Two electrons in a harmonic trap with a dimple, in one dimension

Two electrons (ħ = m = 1) move in the continuum on the whole line, in the potential v(x) = 0.125x² − exp(−(x − 0.5)²). They have the softened Coulomb repulsion w(r) = 1/√(r² + 1). E is the lowest singlet, and E′ the lowest triplet.

Bounds, including those on v, orbital energies and Onsager's cost, are rounded outwards (lower ones down, upper ones up). Gaps and the percentage recovered come from the printed numbers.

Cutting the line at ±6 with Neumann conditions can only lower E, and v ≥ 4.499 outside. With one or two electrons out there, their repulsion dropped and the rest bounded as below, the energy is at least −0.378 + 4.499 = 4.121 or 2 × 4.499 = 8.998. So a lower bound for |x| < 6 holds on the whole line, up to 4.121.

Inside the cuts, orbitals 1 to 4 have energies of at least −0.378, 0.512, 1.078, 1.604. Dropping w gives E ≥ −2 × 0.378 = −0.756.

Onsager: w is positive definite, so the two electrons with countercharges 0.8 and 1 at −0.25 and 0.75 have energy ≥ 0, self-terms included. In place of their repulsion, v gains 0.8w(|x + 0.25|) + w(|x − 0.75|), at a cost of ½(2 + 0.8² + 1²)w(0) + 0.8w(1) ≤ 2.386. The new levels inside the cuts give E ≥ 2 × 1.056 − 2.386 = −0.274, recovering 63% of w's effect (about 0.764).

A preliminary trial state gives E ≤ 0.01. Bazley's inequality w ≥ P[P(w + c)⁻¹P]⁻¹P − c holds for any projection P and shift c > 0. If P keeps the orbital products with energy under the cutoff 0.01 + c, all others stay at or above 0.01, and a finite matrix gives the bound. For the orbitals (1,1) alone, ⟨w⟩ ≈ 0.783 would become 1/0.7984 − 0.5 ≈ 0.753 at c = 0.5. The cutoff 0.51 keeps (1,1) and (1,2), where 1/(w + 0.5) ≈ [[0.798, −0.020], [−0.020, 0.856]]. From unrounded entries and orbital energies, H becomes [[−0.001, 0.029], [0.029, 0.804]], which gives −0.003. The final trial state's main configurations in the first eight orbitals have these uncertified weights.
orbitals | energy | in that matrix's lowest state | in the final trial state
(1,1) | −2 × 0.378 = −0.756 | 0.9987 | 0.9852
(1,3) | −0.378 + 1.078 = 0.700 | left out | 0.0078
(2,2) | 2 × 0.512 = 1.024 | left out | 0.0042
(1,2) | −0.378 + 0.512 = 0.134 | 0.0013 | 0.0014
(1,4) | −0.378 + 1.604 = 1.226 | left out | 0.0004
(2,4) | 0.512 + 1.604 = 2.116 | left out | 0.0003
all others | – | under 0.0005 | 0.0007

Rayleigh–Ritz with walls at ±6 gives upper bounds, and gaps are relative to w's effect, 0.764.
c | cutoff | Neumann states | lower | upper | gap | time
0.5 | 0.51 | 2 | −0.003 | 0.028 | 4.1% | 20 ms
1.5 | 1.51 | 5 | 0.0068 | 0.0109 | 0.54% | 20 ms
3 | 3.01 | 13 | 0.00792 | 0.00880 | 0.12% | 20 ms
5 | 5.01 | 32 | 0.00809 | 0.00828 | 0.025% | 30 ms
10 | 10.01 | 94 | 0.008136 | 0.008149 | 0.0017% | 30 ms
So 0.008136 ≤ E ≤ 0.008149. The trial state has ⟨w⟩ ≈ 0.739 and largest natural occupations 1.9898, 0.0096, 0.0006, under 0.0001.

The same method encloses the other state.
state | bound without w (inside the cuts) | main orbitals and weight | lower | upper | minus E
lowest triplet | 0.134 | (1,2), 98% | 0.636089 | 0.636101 | [0.627940, 0.627965]

Other repulsions give:
w | E | E′ − E
0.1/√(r² + 1) | [−0.67613, −0.67612] | [0.86289, 0.86291]
0.25/√(r² + 1) | [−0.55966, −0.55965] | [0.82340, 0.82342]
0.5/√(r² + 1) | [−0.36754, −0.36753] | [0.75774, 0.75776]
1.5/√(r² + 1) | [0.36991, 0.36992] | [0.50238, 0.50240]